Lattice gas on the stacked kagome lattice, with V₁, V₁′ and V₂

The infinite stacked kagome lattice consists of the integer points (x, y, z) with x and y not both even, with metric R² = x² + xy + y² + z². Each site has an occupation n = 0 or 1, and H = Σ V nᵢnⱼ, counting each pair once, with couplings labelled by symmetry class.

class | R² | example | pairs per site
1 | 1 | (1,0,0) to (0,1,0), Δz = 0 | 2
1′ | 1 | (1,0,0) to (1,0,1), Δz = ±1 | 1
2 | 2 | (0,1,0) to (1,0,1) | 4

Bound the least energy per site E₀ at each density θ from 0 to 1/2, for (V₁, V₁′, V₂) = (5, 3, 2), (8, 4, 1) and (5, 4, 2).

With spatial averages θ = ⟨n⟩ and P = ⟨nᵢnⱼ⟩, the energy per site is E = 2V₁P₁ + V₁′P₁′ + 4V₂P₂. An inequality that holds in every state of a small cluster can be averaged over all the cluster's symmetry images. That makes it a linear constraint on these moments in any configuration, periodic or not. Below, a, b, c, … are the values on a cluster's sites, in order, and brackets give the classes of their pairs. Coexisting domains of two structures attain the chord between their points (θ, E). Kanamori's method proves a chord to be E₀ by writing E minus the chord as a sum of nonnegative terms.

For (5, 3, 2), E = 10P₁ + 3P₁′ + 8P₂. A search of periodic cells suggests these structures, with moments (θ, P₁, P₁′, P₂):
I: the empty lattice; (0, 0, 0, 0); E = 0
II: particles only at (0,1,0), with periods (2,0,0), (0,2,0), (0,0,2) (6-site cell, space group Cmmm); (1/6, 0, 0, 0); E = 0
III: particles only where x + y ≡ 0 mod 2 (3-site cell, space group Cmmm); (1/3, 0, 1/3, 0); E = 1
IV: particles only at (0,1,0), (1,1,0), (1,1,1), with periods (2,0,0), (0,2,0), (0,0,2) (6-site cell, space group P2/m); (1/2, 1/6, 1/3, 1/6); E = 4

Chord I–II is exact, as E = 10P₁ + 3P₁′ + 8P₂ ≥ 0.
On the 6-site cluster a (1,0,0), b (0,1,0), c (1,1,0), d (1,0,1), e (0,1,1), f (1,1,1) [ab, ac, bc, de, df, ef in class 1; ad, be, cf in 1′; ae, af, bd, bf, cd, ce in 2], the integer N = a+b+c+d+e+f has ⟨N⟩ = 6θ and ⟨N²⟩ = 6θ + 12P₁ + 6P₁′ + 12P₂, so (N−1)(N−2) ≥ 0 gives L₁ = 1 − 6θ + 6P₁ + 3P₁′ + 6P₂ ≥ 0.
Chord II–III is exact, as E − (6θ − 1) = L₁ + 4P₁ + 2P₂ ≥ 0.
On the triangle a (1,0,0), b (0,1,0), c (1,1,1) [ab in 1; ac, bc in 2], (a+b+c−1)(a+b+c−2) ≥ 0 gives L₂ = 1 − 3θ + P₁ + 2P₂ ≥ 0.
On (1,0,0), (0,1,0), (1,1,0) [all pairs in class 1], (a+b+c−1)(a+b+c−2) ≥ 0 gives L₃ = 1 − 3θ + 3P₁ ≥ 0.
On the sites of L₁, N = a+b+c+d+e+f has ⟨N⟩ = 6θ and ⟨N²⟩ = 6θ + 12P₁ + 6P₁′ + 12P₂, so (N−2)(N−3) ≥ 0 gives L₄ = 1 − 4θ + 2P₁ + P₁′ + 2P₂ ≥ 0.
Chord III–IV is exact, as E − (18θ − 5) = L₂ + L₃ + 3L₄ ≥ 0.

So at chemical potential μ the ground state has θ = 1/6 for 0 < μ < 6 and θ = 1/3 for 6 < μ < 18. A linear program at fixed θ also bounds E₀, starting from the range that the one-site moment leaves each term alone (Fréchet's inequalities). The table gives its bound at the θ of II, III and IV as larger clusters are admitted, and the worst gap there, relative to the 4/3 by which III beats a random arrangement with the same θ, which has E = 7/3.

θ | 1/6 | 1/3 | 1/2 | gap
each term alone (Fréchet) | 0 | 0 | 0 | 300%
plus L on ≤ 3 sites | 0 | 0 | 3 | 75%
plus L on ≤ 6 sites | 0 | 1 | 4 | 0

For (8, 4, 1), E = 16P₁ + 4P₁′ + 4P₂. The candidates are:
I: θ = 0, E = 0
II: θ = 1/6, E = 0
V: particles only at (0,1,0), (1,1,1), with periods (2,0,0), (0,2,0), (0,0,2) (6-site cell, space group Cccm); (1/3, 0, 0, 1/6); E = 2/3
VI: particles only where y + z ≡ 0 mod 2 (6-site cell, space group Cmmm); (1/2, 1/6, 0, 1/3); E = 4

Chord I–II is exact, as E = 16P₁ + 4P₁′ + 4P₂ ≥ 0.
Chord II–V is exact, as E − (4θ − 2/3) = (2/3)L₁ + 12P₁ + 2P₁′ ≥ 0.
Chord V–VI is exact, as E − (20θ − 6) = 4L₃ + 2L₄ + 2P₁′ ≥ 0.
So θ = 1/6 for 0 < μ < 4 and θ = 1/3 for 4 < μ < 20.

For (5, 4, 2), E = 10P₁ + 4P₁′ + 8P₂. The candidates are:
I: θ = 0, E = 0
II: θ = 1/6, E = 0
III: θ = 1/3, E = 4/3
VI: θ = 1/2, E = 13/3

Chord I–II is exact, as E = 10P₁ + 4P₁′ + 8P₂ ≥ 0.
Chord II–III is exact, as E − (8θ − 4/3) = (4/3)L₁ + 2P₁ ≥ 0.
Chord III–VI is exact, as E − (18θ − 14/3) = (2/3)L₃ + 4L₄ ≥ 0.
So θ = 1/6 for 0 < μ < 8 and θ = 1/3 for 8 < μ < 18. At θ = 1/2 the linear program's bound, with Fréchet's inequalities always kept, drops from 13/3 to 4 without L₃ and 3 without L₄. No other single L matters there.

The searches whose results were kept took under 0.01 s, with candidate clusters and inequalities already listed.